A lower bound worked in full for H₂PNH with its H1–N–P–H2 dihedral at 90°, (3e, 3o)

The model geometry is C1, with these bond lengths in Å: P–N 1.65; N–H1 1.02; P–H2 1.42; P–H3 1.43. Angles: H2–P–N 103°, H3–P–N 111°, H1–N–P 113°. Dihedrals: H2–P–N–H1 156°, H3–P–N–H1 52°. From there the two halves turn rigidly about P–N, until the dihedral H1–N–P–H2 is 90°. H is the Coulomb Hamiltonian of 3 electrons in the 3 natural orbitals of a doublet CASSCF/def2-SVP solution, with 11 inner orbitals kept full.

Orbitals (main atomic weights):
1: σ(P–N); N 2p 57%, P 3p 29%
2: N 2p
3: σ*(P–N); P 3p 40%, N 2p 23%, non-valence 12%

With E_pq = Σ_σ a†_pσ a_qσ, and leaving out the constant energy of the nuclei and inner orbitals, H = Σ h_pq E_pq + ½ Σ (pq|rs)(E_pq E_rs − δ_qr E_ps). The integrals below, rounded to whole millihartrees (mEh), define this finite model, whose lower bounds say nothing about the continuum. Those not related to them by permutation symmetry are zero.
h₁₁ = −1906, h₂₂ = −1517, h₃₃ = −974, h₁₃ = −261, h₂₃ = −10
(11|11) = 674, (22|22) = 614, (33|33) = 661, (11|22) = 530, (11|33) = 644, (22|33) = 523
(12|12) = 36, (13|13) = 167, (23|23) = 24
(11|12) = −2, (11|13) = 120, (11|23) = 5, (12|22) = 2, (12|23) = 22, (12|33) = −1, (13|22) = 152, (13|33) = 118, (22|23) = 5, (23|33) = 4

Enclose its lowest doublet energy E by a trial state and a certificate short enough to check.

Energy bounds are rounded outwards (lower ones down, upper ones up), and floors on eigenvalues and the certificate's constant are rounded down. Gaps come from the printed energies.

The determinant Φ with occupations |210⟩ has E₀ = 2h₁₁ + h₂₂ + (11|11) + 2(11|22) − (12|12) = −3631. These orthogonal functions have its spin:
E₃₁²Φ/2, with coupling to Φ (13|13) = 167, lies −2h₁₁ + 2h₃₃ − (11|11) + (33|33) − 2(11|22) + 2(22|33) + (12|12) − (23|23) = 1849 above it
E₃₂E₂₁Φ, with squared norm 2 and coupling to Φ h₁₃ + (11|13) + (12|23) + (13|22) = 33
On Φ and these, H − E₀ has the lower triangle [0; 167, 1849; 33, −35, 1707]. The coefficients 1, −0.09, −0.02 give E ≤ −3631 − 15.8463/1.0089 ≤ −3646.70. Full CI, which is numerically exact, gives E ≤ −3647.018, so the correlation energy E₀ − E is 16.018 mEh.

On 3 electrons, H is a sum over pairs of K = (h + h′)/2 + v, where h and h′ act on the pair's two electrons and v is their repulsion. A doublet has on average 1.5 singlet and 1.5 triplet pairs. Each costs at least K's lowest eigenvalue for its spin (the D condition). The normalized pair 11 has 2×(−1906)/2 + 674 = −1232.0, and 12 has (−1906 − 1517)/2 + 530 ± 36. Here are K's blocks, as rounded lower triangles, each with a floor on its eigenvalues that was proved by exact elimination.
Singlet 11, 12, 13, 22, 23, 33: [−1232.0; −2.8, −1145.5; −14.8, 0, −629.0; 36.0, 2.8, 31.1, −903.0; 0, 43.5, −1.0, 0, −698.5; 167.0, 0, −17.7, 24.0, −1.4, −313.0] ≥ −1264.6
Triplet 12, 13, 23: [−1217.5; 0, −963.0; 0.5, −1.0, −746.5] ≥ −1217.6
So E ≥ −1.5×1264.6 − 1.5×1217.6 = −3723.3, a gap of 476% of the correlation energy.

Holes give the Q condition. The full shell has the Fock elements F₁₁ = −1906 + 674 + 2×530 − 36 + 2×644 − 167 = 913, F₂₂ = −1517 + 614 + 2×530 − 36 + 2×523 − 24 = 1143, F₃₃ = −974 + 661 + 2×644 − 167 + 2×523 − 24 = 1830, F₁₂ = −2, F₁₃ = 259 and F₂₃ = 9, and the energy tr(h + F) = −511. Its 3 holes have −F for h and the same repulsion, and form 1.5 singlet and 1.5 triplet pairs.
Singlet 11, 12, 13, 22, 23, 33: [−239.0; −1.4, −462.0; −13.4, 0.5, −560.5; 36.0, 4.2, 31.1, −529.0; 0, 44.5, 0, 0.7, −939.5; 167.0, 0, −16.3, 24.0, −0.7, −1169.0] ≥ −1198.9
Triplet 12, 13, 23: [−534.0; 0.5, −894.5; −0.5, 0, −987.5] ≥ −987.6
So E ≥ −511 − 1.5×1198.9 − 1.5×987.6 ≥ −3790.8, a gap of 898%.

Subtracting squares first does better. Let γ_pq = ⟨E_pq⟩ and Γ_pq,rs = Σ_στ ⟨a†_pσ a†_qτ a_sτ a_rσ⟩ = Γ_qp,sr = Γ_rs,pq in a real state, so that ⟨H⟩ = Σ h_pq γ_pq + ½ Σ (pr|qs) Γ_pq,rs. ‖B‖² is ⟨B†B⟩ summed over any spin components, P†_pq = a†_p↑a†_q↓ + a†_q↑a†_p↓ (one term if p = q), and σ_pq = a†_p σ a_q with Pauli's matrices.
s₁ = ‖σ₁₁ − 0.03σ₁₃‖² = 3γ₁₁ + 0.0027γ₃₃ − 0.18γ₁₃ − 3Γ₁₁,₁₁ − 0.0018Γ₁₃,₁₃ − 0.0009Γ₁₃,₃₁ + 0.18Γ₁₁,₁₃
s₂ = ‖σ₁₃ − 0.09σ₃₁ − 0.04σ₂₂ + 0.03σ₁₁‖² = 0.027γ₁₁ + 0.0048γ₂₂ + 3γ₃₃ + 0.18γ₁₃ − 0.0027Γ₁₁,₁₁ + 0.0024Γ₁₂,₁₂ + 0.0048Γ₁₂,₂₁ − 2.0162Γ₁₃,₁₃ − 1.0081Γ₁₃,₃₁ − 0.0048Γ₂₂,₂₂ − 0.1638Γ₁₁,₁₃ + 0.54Γ₁₁,₃₃ + 0.1456Γ₁₂,₂₃ + 0.0728Γ₁₂,₃₂
s₃ = ‖E₁₂ + 0.19E₂₂ + 0.07E₃₂ − 0.19‖² = 0.0361 + 0.9688γ₂₂ − 0.38γ₁₂ − 0.0266γ₂₃ + Γ₁₂,₂₁ + 0.0361Γ₂₂,₂₂ + 0.0049Γ₂₃,₃₂ + 0.38Γ₁₂,₂₂ + 0.14Γ₁₂,₂₃ + 0.0266Γ₂₂,₂₃
s₄ = ‖P†₁₁ + 0.18P†₂₂ + 0.09P†₃₃‖² = 1.0405 − γ₁₁ − 0.0324γ₂₂ − 0.0081γ₃₃ + 0.5Γ₁₁,₁₁ + 0.0162Γ₂₂,₂₂ + 0.00405Γ₃₃,₃₃ + 0.18Γ₁₁,₂₂ + 0.09Γ₁₁,₃₃ + 0.0162Γ₂₂,₃₃

In ⟨H⟩ − 35.3s₁ − 267.2s₂ − 21.3s₃ − 199.5s₄, these coefficients change:
constant: −0.0361×21.3 − 1.0405×199.5 ≥ −208.35
γ₁₁: −1906 − 3×35.3 − 0.027×267.2 + 199.5 ≈ −1819.61
γ₂₂: −1517 − 0.0048×267.2 − 0.9688×21.3 + 0.0324×199.5 ≈ −1532.45
γ₃₃: −974 − 0.0027×35.3 − 3×267.2 + 0.0081×199.5 ≈ −1774.08
γ₁₂: 0.38×21.3 ≈ 8.09
γ₁₃: −522 + 0.18×35.3 − 0.18×267.2 ≈ −563.74
γ₂₃: −20 + 0.0266×21.3 ≈ −19.43
Γ₁₁,₁₁: 337 + 3×35.3 + 0.0027×267.2 − 0.5×199.5 ≈ 343.87
Γ₁₂,₁₂: 530 − 0.0024×267.2 ≈ 529.36
Γ₁₂,₂₁: 36 − 0.0048×267.2 − 21.3 ≈ 13.42
Γ₁₃,₁₃: 644 + 0.0018×35.3 + 2.0162×267.2 ≈ 1182.79
Γ₁₃,₃₁: 167 + 0.0009×35.3 + 1.0081×267.2 ≈ 436.4
Γ₂₂,₂₂: 307 + 0.0048×267.2 − 0.0361×21.3 − 0.0162×199.5 ≈ 304.28
Γ₂₃,₃₂: 24 − 0.0049×21.3 ≈ 23.9
Γ₃₃,₃₃: 330.5 − 0.00405×199.5 ≈ 329.69
Γ₁₁,₁₃: 240 − 0.18×35.3 + 0.1638×267.2 ≈ 277.41
Γ₁₁,₂₂: 36 − 0.18×199.5 = 0.09
Γ₁₁,₃₃: 167 − 0.54×267.2 − 0.09×199.5 ≈ 4.76
Γ₁₂,₂₂: 4 − 0.38×21.3 ≈ −4.09
Γ₁₂,₂₃: 44 − 0.1456×267.2 − 0.14×21.3 ≈ 2.11
Γ₁₂,₃₂: 304 − 0.0728×267.2 ≈ 284.55
Γ₂₂,₂₃: 10 − 0.0266×21.3 ≈ 9.43
Γ₂₂,₃₃: 24 − 0.0162×199.5 ≈ 20.77
Sharing each, unrounded, among its equal moments gives new integrals, and a new K.
Singlet 11, 12, 13, 22, 23, 33: [−1131.87; 0.03, −1133.26; −3.15, 0.14, −177.66; 0.09, −0.03, 31.11, −923.89; 0, 2.40, 1.02, −0.20, −1106.37; 4.76, 0, −32.44, 20.77, −1.21, −1114.70] ≥ −1133.48
Triplet 12, 13, 23: [−1160.09; 0.14, −1050.45; −0.28, 1.02, −1154.16] ≥ −1160.11
So E ≥ −208.35 − 1.5×1133.48 − 1.5×1160.11 ≥ −3648.74, a gap of 11%, and with the short trial state −3648.74 ≤ E ≤ −3646.70.

What each square buys, with the weights optimized afresh each time:
square | E ≥ with those up to it | E ≥ with all but it
s₁ | −3673.2 | −3661.3
s₂ | −3659.8 | −3662.3
s₃ | −3654.0 | −3654.3
s₄ | −3648.6 | −3654.0

A semidefinite program over all squares of aa, a†a† and a†a (DQG) certifies −3647.420 (a gap of 2.5%, in 0.02 s). Adding T1 and T2′, the sums of two squares of cubic operators whose three-electron terms cancel, gives −3647.019 (exact but for rounding).